⁵⁹Ni in the p3/2–f5/2–p1/2–g9/2 shell model with pairing and quadrupole forces, spin 1/2

⁵⁹Ni is modelled as three neutrons outside an inert ⁵⁶Ni core, in the finite basis of the orbits 1p3/2, 0f5/2, 1p1/2 and 0g9/2 at ε = 0, 0.8, 1.1 and 3.5 MeV. They interact only through pairing of time-reversed states, with G = 0.2 MeV (so that a J = 0 pair in one orbit gains (j + ½)G), and the force −0.1 MeV·(r₁r₂/b²)² P₂(cos θ₁₂) between distinct nucleons, for oscillator orbitals of length b. Bound E, the lowest of the 10 levels with spin I = 1/2 and either parity.

After allowing for any numerical error, bounds are rounded outwards (lower ones down, upper ones up). Gaps come from the printed numbers, and each set of other percentages is rounded to sum to 100%, counting any unlisted rest.

Some diagonal elements of the interaction V, in MeV:
p3/2–p3/2, J = 0, 2: −0.81, 0.24
p3/2–f5/2, J = 1…4: −0.30, −0.01, 0.31, −0.08
p3/2–p1/2, J = 1, 2: 0.41, 0.08
f5/2–f5/2, J = 0, 2, 4: −1.06, −0.05, 0.23
f5/2–p1/2, J = 2, 3: −0.06, 0.28
p1/2–p1/2, J = 0: −0.20
Between J = 0 pairs in p3/2, f5/2, p1/2, g9/2, V ≈ [−0.81, −0.59, −0.86, −0.63; −0.59, −1.06, −0.83, −0.77; −0.86, −0.83, −0.20, −0.45; −0.63, −0.77, −0.45, −1.73].

Average over all determinants of (p3/2)³. Pair counts times means of the unrounded V are 3·0.0683 for p3/2–p3/2. With Σε = 0, this centroid, taken without regard to spin, is 0.20.

H is the sum over 3 pairs of V + (ε₁ + ε₂)/2, whose lowest eigenvalues are at least −2.014 (J = 0⁺), −0.191 (J = 2⁺), 0.056 (J = 0⁺) and 0.099 (J = 1⁺). So E ≥ 3·(−2.014) ≥ −6.05. By Sasaki's bound one pair state holds at most (3 − 1)/2 = one pair, so filling the multiplets gives E ≥ 1·(−2.014) + 2·(−0.191) ≥ −2.40.

Minimizing ⟨H⟩ over two-body density matrices that obey necessary conditions gives a lower bound. Coupled to good angular momentum, the matrix has 65 entries, with ⟨I²⟩ = 3/4. D, Q and G require ⟨O†O⟩ ≥ 0 for O = aa, a†a† and a†a, and T1 and T2 require ⟨O†O + OO†⟩ ≥ 0 for a†a†a† and a†a†a, in blocks labelled by the rank and parity of O. Where a row's optimum clearly violates a block not yet imposed, one is named.
conditions | blocks, largest size | E ≥ | gap | violated eigenvalue | time
D | 13, 6 | −4.52 | 149% | G(1⁺): −0.36 | 30 ms
DQ | 26, 6 | −4.52 | 149% | G(1⁺): −0.36 | 50 ms
DG | 29, 9 | −1.86 | 64% | T2(3/2⁻): −0.020 | 80 ms
DQG | 42, 9 | −1.86 | 64% | T2(3/2⁻): −0.020 | 90 ms
+T1 | 63, 16 | −1.86 | 64% | T2(3/2⁻): −0.020 | 0.2 s
+T2 | 88, 50 | −1.79 | 61% | – | 0.9 s
From above, diagonalization in the better parity sector (87 states, 40 ms) gives 0.11. So −1.79 ≤ E ≤ 0.11 MeV, with the lower bound from the +T2 row, whose own certificate isn't printed. Gaps to that upper bound are shares of 3.10 MeV, the depth of V's lowest eigenvalue.

In the trial state, the DQG certificate's squares make up its gap of 1.97 MeV (G 91%, D 9%). Of its 16 G blocks, these matter most. Listed, from unrounded values, are the lowest eigenvalue at the DQ optimum, the MeV lost if the block is dropped, its squares' value in the trial state, and the main transitions in its leading square.
block | eigenvalue | loss | value | transitions
(1⁺) | −0.36 | 0.34 | 0.81 | 29% p1/2→p3/2, 25% f5/2→p3/2, 16% g9/2→g9/2
(3⁺) | −0.36 | 0.011 | 0.53 | 97% g9/2→g9/2
(2⁺) | −0.31 | 0.0077 | 0.22 | 58% f5/2→p3/2, 20% p3/2→f5/2, 11% f5/2→p1/2

The orbits' occupations (uncertified), and the number of pairs in the fullest J = 0 state:
optimum | p3/2 | f5/2 | p1/2 | g9/2 | pairs
DQ | 1.45 | 0.76 | 0.52 | 0.27 | 2.64
DQG | 1.66 | 0.96 | 0.29 | 0.09 | 1.33
+T1 | 1.66 | 0.96 | 0.29 | 0.09 | 1.33
+T2 | 1.71 | 0.92 | 0.28 | 0.09 | 1.31
diagonalization | 1.76 | 0.47 | 0.75 | 0.02 | 0.59

The lowest level of each of these spins, with the same H, has these two lower bounds and upper bound:
I | DQG | +T2 | E ≤
1/2 | −1.86 | −1.79 | 0.11
3/2 | −1.71 | −1.62 | −0.61
5/2 | −1.41 | −1.31 | −0.62
7/2 | −0.97 | −0.85 | 0.75
9/2 | −0.41 | −0.25 | 1.04
11/2 | 0.30 | 0.50 | 1.82
13/2 | 1.15 | 1.38 | 3.24
These figures can't order I = 1/2, 3/2 or 7/2 against I = 5/2. Above the I = 5/2 level, I = 9/2 lies at 0.37 to 2.35, I = 11/2 lies at 1.12 to 3.13 and I = 13/2 lies at 2.00 to 4.55 MeV.